Two-electron density-matrix bounds for 1,2,3-triazine (C₃H₃N₃) with C2–H2 at 1.6 Å, (8e, 8o)

The model geometry is planar C2v, with these bond lengths in Å: C1–C2, C1–C3 1.39; C2–N1, C3–N3 1.33; N1–N2, N2–N3 1.29; C1–H1 1.08; C2–H2, C3–H3 1.08. Angles: C3–C1–C2 115°, N1–C2–C1 121°, H2–C2–C1 123°. From there C2–H2 is set to 1.6 Å, the pieces moving rigidly. H is the Coulomb Hamiltonian of 8 electrons in the 8 natural orbitals of a ¹A′ CASSCF/6-31G solution, with 17 inner orbitals (17 a′) kept full. This finite model is defined by its integrals in double precision, and its lower bounds say nothing about the continuum.

Orbitals (Cs labels; main atomic weights):
1 (a″): π(C–C, C–N, N–N); C1 2p 20%, C3 2p 20%, C2 2p 17%
2 (a′): σ(C2–H2); H2 1s 46%, C2 2p 39%
3 (a″): π(C–N); N1 2p 36%, C3 2p 25%, N3 2p 19%
4 (a″): π(C1–C2, N2–N3); N2 2p 36%, C1 2p 27%, N3 2p 18%
5 (a″): π*(C–C, N–N); N2 2p 38%, C1 2p 26%, N3 2p 17%
6 (a″): π*(C–N); C3 2p 30%, N1 2p 27%, C2 2p 26%
7 (a′): σ*(C2–H2); H2 1s 54%, C2 2p 30%
8 (a″): π*(C–C, C–N, N–N); C1 2p 24%, C3 2p 21%, C2 2p 19%

The determinant Φ with occupations |22220000⟩ lies at −278.3635 hartree. E is H's lowest singlet eigenvalue, in millihartree (mEh) from there, and −E will be called the correlation energy. How closely does each positivity condition bound E, and what does it forbid?

Energy bounds are rounded outwards (lower ones down, upper ones up). The gaps and percentages that follow come from the printed numbers, and are rounded down where marked ≥.

⟨H⟩ is linear in the one- and two-electron density matrices (the moments), so its minimum under conditions that every state obeys is a lower bound, here certified in interval arithmetic. The minimizing moments are called the optimum. With annihilators a, occupations n = a†a and their total N, ⟨B†B⟩ ≥ 0 for any linear combination B of monomials aa (D), a†a† (Q) or a†a (G). For aaa (T1) or a†aa (T2), the three-electron terms cancel in ⟨B†B + BB†⟩ ≥ 0. The moments are spin-invariant, and obey the sum rules ⟨X(N − 8)⟩ = ⟨XS_z⟩ = 0 for X = 1 or a†a. So the 8 electrons form 10 singlet and 18 triplet pairs, as do the 8 holes. The 616 distinct moments fill blocks of these sizes.
operators | A′ | A″
D, Q, spin 0 | 24 | 12
D, Q, spin 1 | 16 | 12
G, spin 0 | 40 | 24
G, spin 1 | 40 | 24
T1, spin 1/2 | 74 | 94
T1, spin 3/2 | 30 | 26
T2, spin 1/2 | 224 | 288
T2, spin 3/2 | 104 | 120

H couples Φ by V = 171 mEh to a function with occupations |20220020⟩ that lies Δ = 794 above it, so those two alone reach about Δ/2 − √(V² + Δ²/4) = −35. Full CI (924 ¹A′ functions) gives a state Ψ with the leading weights |22220000⟩ 0.826, |20220020⟩ 0.034, |22111100⟩ 0.033, |22202000⟩ 0.026, |22020200⟩ 0.022, |12211001⟩ 0.014 and occupations 1.950, 1.915, 1.886, 1.878, 0.124, 0.115, 0.085, 0.047. Ψ proves E ≤ −135.198 and is numerically exact, so a lower bound's gap to that is its own slack. Among cheaper upper bounds, CISD (87 functions) gives −120.1, CISDT (299 functions) gives −121.7 and CISDTQ (625 functions) gives −134.53.

In the ladder, Pauli caps each spin orbital at one electron. An eigenvalue is the least value of a condition's mean square over B with coefficients of norm 1, and the last column has those below −10⁻⁵ of the next two conditions, at each optimum.
conditions | E ≥ | gap | gap over −E | seconds | eigenvalues
D | −3300 | 3164.802 | 2341% | 0.1 | Q −3.0, G −12
D+Pauli | −2430 | 2294.802 | 1697% | 0.1 | Q −1.0, G −5.4
DQ | −1155 | 1019.802 | 754% | 0.2 | G −3.0, T1 −0.50
DG | −161.4 | 26.202 | 19% | 0.2 | Q −0.048, T1 −0.050
DQG | −156.1 | 20.902 | 15% | 0.3 | T1 −0.019, T2 −0.026
DQG+T1 | −141.48 | 6.282 | 4.6% | 0.7 | T2 −0.0057
DQG+T2 | −136.241 | 1.043 | 0.77% | 4.3 | T1 −0.00003
DQG+T1+T2 | −136.239 | 1.041 | 0.77% | 5.2 | –

D alone lets orbital 2 [σ(C2–H2)] hold 3.67 electrons, and Pauli closes 27% of the D gap.

The D+Pauli optimum violates Q, for example on orbital 2 [σ(C2–H2)]. For B = a†₂↑a†₂↓, B†B = (1−n₂↑)(1−n₂↓) = 1 − n₂↑ − n₂↓ + n₂↑n₂↓ has the mean 0.040 in Ψ, but −0.859 in that optimum. In all, Q closes 56% of the D+Pauli gap. Imposing this inequality alone gives E ≥ −2250, or 14% of the gain from Q.

The DQ optimum violates G, for example on orbitals 1 [π(C–C, C–N, N–N)] and 7 [σ*(C2–H2)]. For B = a†₁↑a₇↓, B†B = (1−n₁↑)n₇↓ = n₇↓ − n₁↑n₇↓ has the mean 0.002 in Ψ, but −0.497 in that optimum. In all, G closes 98% of the DQ gap. Imposing this inequality alone gains next to nothing. All of G on these 2 orbitals gains next to nothing.

The DG optimum violates Q, for example on orbitals 2 [σ(C2–H2)], 3 [π(C–N)], 4 [π(C1–C2, N2–N3)] and 7 [σ*(C2–H2)]. Take B₁ = a†₇↑a†₇↓, B₂ = a†₂↑a†₂↓ and B₃ = a†₃↑a†₄↓.
rounded mean of | Ψ | DG
B₁†B₁ = (1−n₇↑)(1−n₇↓) = 1 − n₇↑ − n₇↓ + n₇↑n₇↓ | 0.954 | 0.953
B₂†B₂ = (1−n₂↑)(1−n₂↓) = 1 − n₂↑ − n₂↓ + n₂↑n₂↓ | 0.040 | 0.042
B₃†B₃ = (1−n₃↑)(1−n₄↓) = 1 − n₃↑ − n₄↓ + n₃↑n₄↓ | 0.015 | 0.024
B₁†B₂ = a₇↓a₇↑a†₂↑a†₂↓ = a†₂↑a†₂↓a₇↓a₇↑ | −0.194 | −0.199
B₁†B₃ = a₇↓a₇↑a†₃↑a†₄↓ = a†₃↑a†₄↓a₇↓a₇↑ | −0.002 | −0.029
B₂†B₃ = a₂↓a₂↑a†₃↑a†₄↓ = a†₃↑a†₄↓a₂↓a₂↑ | 0.001 | −0.019
For B = B₁ + 4B₂ + 3B₃, the last column gives ⟨B†B⟩ = 0.953 + 16×0.042 + 9×0.024 − 8×0.199 − 6×0.029 − 24×0.019 = −0.381, against 0.189 in Ψ. In all, Q closes 20% of the DG gap. Imposing this 3×3 block alone gains next to nothing. All of Q on these 4 orbitals gains next to nothing.

The DQG optimum violates T1, for example on orbitals 3 [π(C–N)], 4 [π(C1–C2, N2–N3)], 5 [π*(C–C, N–N)], 6 [π*(C–N)] and 8 [π*(C–C, C–N, N–N)]. Take B₁ = a₈↑a₆↑a₅↑ and B₂ = a₈↑a₄↑a₃↑ (braces are anticommutators).
rounded mean of | Ψ | DQG
{B₁†, B₁} = n₅↑n₆↑n₈↑ + (1−n₅↑)(1−n₆↑)(1−n₈↑) = 1 − n₅↑ − n₆↑ − n₈↑ + n₅↑n₆↑ + n₅↑n₈↑ + n₆↑n₈↑ | 0.870 | 0.887
{B₂†, B₂} = n₃↑n₄↑n₈↑ + (1−n₃↑)(1−n₄↑)(1−n₈↑) | 0.015 | 0.003
{B₁†, B₂} = [n₈↑ + (1−n₈↑)]a†₅↑a†₆↑a₄↑a₃↑ = a†₅↑a†₆↑a₄↑a₃↑ | 0.076 | 0.095
In the last column the cross term's size exceeds the Cauchy–Schwarz limit √(0.887×0.003) = 0.052. For B = B₁ − 7B₂, ⟨B†B + BB†⟩ = 0.887 + 49×0.003 − 14×0.095 = −0.296, against 0.541 in Ψ. In all, T1 closes 70% of the DQG gap. Imposing this 2×2 block alone gives E ≥ −155.9, or 1.4% of the gain from T1. All of T1 on these 5 orbitals gives E ≥ −153.30, or 19% of that gain.

The DQG optimum violates T2, for example on orbitals 1 [π(C–C, C–N, N–N)], 4 [π(C1–C2, N2–N3)] and 6 [π*(C–N)]. For B = a†₄↓a₆↑a₁↑, {B†, B} = n₁↑(1−n₄↓)n₆↑ + (1−n₁↑)n₄↓(1−n₆↑) = n₄↓ − n₁↑n₄↓ + n₁↑n₆↑ − n₄↓n₆↑ has the mean 0.011 in Ψ, but −0.007 in that optimum. In all, T2 closes 95% of the DQG gap. Imposing this inequality alone gains next to nothing. All of T2 on these 3 orbitals gives E ≥ −155.5, or 3.0% of the gain from T2.

T2 closes 83% of the DQG+T1 gap. Its eigenvalue −0.0057 at that optimum belongs to B = 0.47 n₇↑a₂↑ + 0.42 n₇↓a₂↑ − 0.39 n₂↓a₂↑ − 0.27 a†₂↓a₇↓a₇↑ + 0.17 n₇↓a₇↑ + …

The optima's moments, here and above, are uncertified. In this selection, n with no arrow counts both spins, and S is an orbital's spin.
rounded mean of | Ψ | DQG+T1+T2 | DQG+T1 | DQG | DQ
n₁ | 1.950 | 1.949 | 1.949 | 1.938 | 1.000
n₂ | 1.915 | 1.914 | 1.909 | 1.908 | 1.000
n₃ | 1.886 | 1.883 | 1.875 | 1.873 | 1.000
n₄ | 1.878 | 1.876 | 1.868 | 1.865 | 1.000
n₅ | 0.124 | 0.127 | 0.135 | 0.134 | 1.000
n₆ | 0.115 | 0.118 | 0.126 | 0.128 | 1.000
n₇ | 0.085 | 0.086 | 0.091 | 0.092 | 1.000
n₈ | 0.047 | 0.048 | 0.048 | 0.061 | 1.000
a†₇↑a†₇↓a₂↓a₂↑ | −0.194 | −0.194 | −0.195 | −0.198 | 0.000
a†₅↑a†₅↓a₄↓a₄↑ | −0.165 | −0.166 | −0.171 | −0.167 | 0.136
a†₆↑a†₆↓a₃↓a₃↑ | −0.152 | −0.153 | −0.158 | −0.154 | −0.036
S₄·S₆ | −0.024 | −0.025 | −0.026 | −0.031 | 0.456
S₃·S₅ | −0.024 | −0.025 | −0.026 | −0.030 | −0.113

So −136.239 ≤ E ≤ −135.198. CISD provably holds at least 120.1/156.1 ≥ 76.9% of the correlation energy by DQG, and 120.1/136.239 ≥ 88.1% by DQG+T1+T2.